Frustrated array of π junctions at offset charge 1/2 on the triangular lattice: moment bootstrap

On the infinite triangular lattice, each site has a phase θ and an integer charge n = −i∂/∂θ. A site has 6 neighbours. With ν = n − 1/2 and θ_ij = θ_i − θ_j,
H = ½ Σ ν_i² + (1/3) Σ_⟨ij⟩ cos θ_ij.
Bound the ground-state energy per site, e.

Bounds and proved ranges are rounded outwards (lower ends down, upper ends up). Gaps come from the rounded bounds.

A first lower bound is an uncertainty relation. Let C + iS = −(1/3) Σ_j exp i(θ − θ_j) around a site, so that C² + S² ≤ 4. For A = ν − i(0.4)S, A†A ≥ 0 reads ν² ≥ 0.4C − 0.16S². A site's energy is at least ½ν² − ½C ≥ 0.08C² − 0.3C − 0.32, so e ≥ −0.60125. Using instead ν² ≥ 1/4 and C ≤ 2 gives −7/8.

Trial states give the upper bounds −0.065 from a mean-field product with ⟨n⟩ = 0.50 and |⟨exp iθ⟩| = 0.70; −0.070 from a product of clusters of 3 sites.

The bootstrap works with the moments of a large periodic lattice's ground state, which stays a ground state when averaged over the space group, complex conjugation, the global phase and (θ, ν) → (−θ, −ν). Let 1 be a neighbour of site 0, with a prime for another such neighbour, and average over the choices. Products are Weyl-ordered. Then
e = ½⟨ν²⟩ + ⟨cos(θ₀ − θ₁)⟩.
Minimizing this under constraints that the ground state obeys gives a lower bound. For any operators O, the matrix ⟨O†O′⟩ is positive (positivity), and ⟨[H, O]⟩ = 0 (stationarity). As no O can lower the energy, the matrix G(O, O′) = ½⟨O†[H, O′] + O′†[H, O]⟩ is positive too (stability). For example,
⟨[H, ν₀ exp i(θ₀ − θ₁)]⟩ = 1/6 + (5/6)⟨cos(θ₁ − θ₁′)⟩ − ⟨ν₀ν₁ cos(θ₀ − θ₁)⟩ + ⟨ν₀² cos(θ₀ − θ₁)⟩ − (1/6)⟨cos(2θ₀ − 2θ₁)⟩ − (5/6)⟨cos(2θ₀ − θ₁ − θ₁′)⟩ = 0
G(ν, ν) = −⟨cos(θ₀ − θ₁)⟩
G(exp(iθ), exp(iθ)) = 1/2
G(ν exp(iθ), ν exp(iθ)) = 1/8 + (3/2)⟨ν²⟩ − ⟨cos(θ₀ − θ₁)⟩
G(exp(iθ), ν exp(iθ)) = 1/4 + ⟨ν²⟩

The first rung is positivity for the operators 1, ν₀, and ν_j and exp ±iθ_0j for the 6 neighbours j of site 0. Later rungs add stationarity and stability, which grow with the moments in use, and these groups of operators (not counting any that the first rung has):
phases (19 operators): exp iθ within two steps
far (60 operators): ν and exp iθ_ij on bonds with an end within one step
two-step (54 operators): exp iθ_ik for two-step paths ijk that contain site 0
doubles (12 operators): exp 2iθ_ij on bonds at site 0
kicks (38 operators): exp iθ_i times 1, ν_i, ν_j or exp iθ_ij on the same bonds
currents (24 operators): ν_i exp ±iθ_ij there
integers: ⟨O†N(N − 1)O′⟩ is positive for phase factors O, as N = n₀ or n₀ + n_j is a whole number
Each dual certificate is checked in interval arithmetic. Its residual is controlled by a priori bounds from ⟨ν²⟩ ≤ 2.3, which holds because e is at most the energy of n = 0.

Each row keeps the earlier constraints. Where there was a choice, the first column shows the gap that each candidate would leave, and the best was taken. Gaps to −0.070 are relative to the best trial state's gain over the state n = 0, which is 1/8 + 0.070 = 0.195.
gap if added | added | moments | largest matrix | e ≥ | gap | seconds (other candidates excluded)
– | first rung | 11 | 20 | −0.254 | 94% | 0.02
phases 94%, far 91%, two-step 65%, doubles 94%, kicks 57%, currents 58%, integers 90%, stationarity 94%, stability 94% | kicks | 33 | 38 | −0.182 | 57% | 0.03
phases 55%, far 56%, two-step 55%, doubles 57%, currents 57%, integers 54%, stationarity 57%, stability 57% | integers | 76 | 38 | −0.176 | 54% | 0.06
phases 48%, far 52%, two-step 51%, doubles 54%, currents 51%, stationarity 54%, stability 54% | phases | 89 | 50 | −0.164 | 48% | 0.07
far 48%, two-step 48%, doubles 48%, currents 45%, stationarity 46%, stability 48% | currents | 92 | 50 | −0.157 | 45% | 0.06
far 39%, two-step 37%, doubles 45%, stationarity 43%, stability 44% | two-step | 366 | 98 | −0.143 | 37% | 0.3
far 35%, doubles 37%, stationarity 37%, stability 36% | far | 423 | 146 | −0.139 | 35% | 0.7
doubles 35%, stationarity 35%, stability 34% | stability | 597 | 146 | −0.137 | 34% | 2
doubles 33%, stationarity 33% | stationarity | 597 | 146 | −0.135 | 33% | 2
– | doubles | 678 | 158 | −0.133 | 32% | 3
The last rung has 49 stationarity equations. Its gap is 45% without currents, 40% without integers, 36% without two-step, 34% without far, 34% without stability, 33% without stationarity, 33% without doubles and still 32% without kicks or without phases.

Some optimal moments of the first and last rungs follow. They are uncertified, and quantities at an optimum use their unrounded values. Extremizing a moment on the last rung, with the energy held below the best trial state's, proves a range for it. A dash marks a first-rung moment that isn't in e.
moment | first rung | last rung | proved range
⟨ν²⟩ | 0.18 | 0.31 | 0.26 to 0.50
⟨cos(θ₀ − θ₁)⟩ | −0.34 | −0.29 | −0.32 to −0.20
⟨ν₀ν₁⟩ | – | −0.03 | −0.13 to 0.13
⟨cos(2θ₀ − 2θ₁)⟩ | – | −0.05 | −0.14 to 0.17
At the last optimum, G(exp(iθ), ν exp(iθ))² ≤ G(exp(iθ), exp(iθ)) G(ν exp(iθ), ν exp(iθ)) reads 0.562² ≤ 0.500 × 0.881. In all, −0.133 ≤ e ≤ −0.070.

With kicks, integers, phases, currents and two-step added, at other Josephson couplings:
factor | e ≥ | trial state's e | ⟨ν²⟩
1/4 | 0.067 | 0.089 | 0.249 to 0.331
1/2 | 0.002 | 0.043 | 0.24 to 0.42
2 | −0.460 | −0.367 | 0.26 to 0.87
4 | −1.19 | −1.06 | 0.33 to 1.29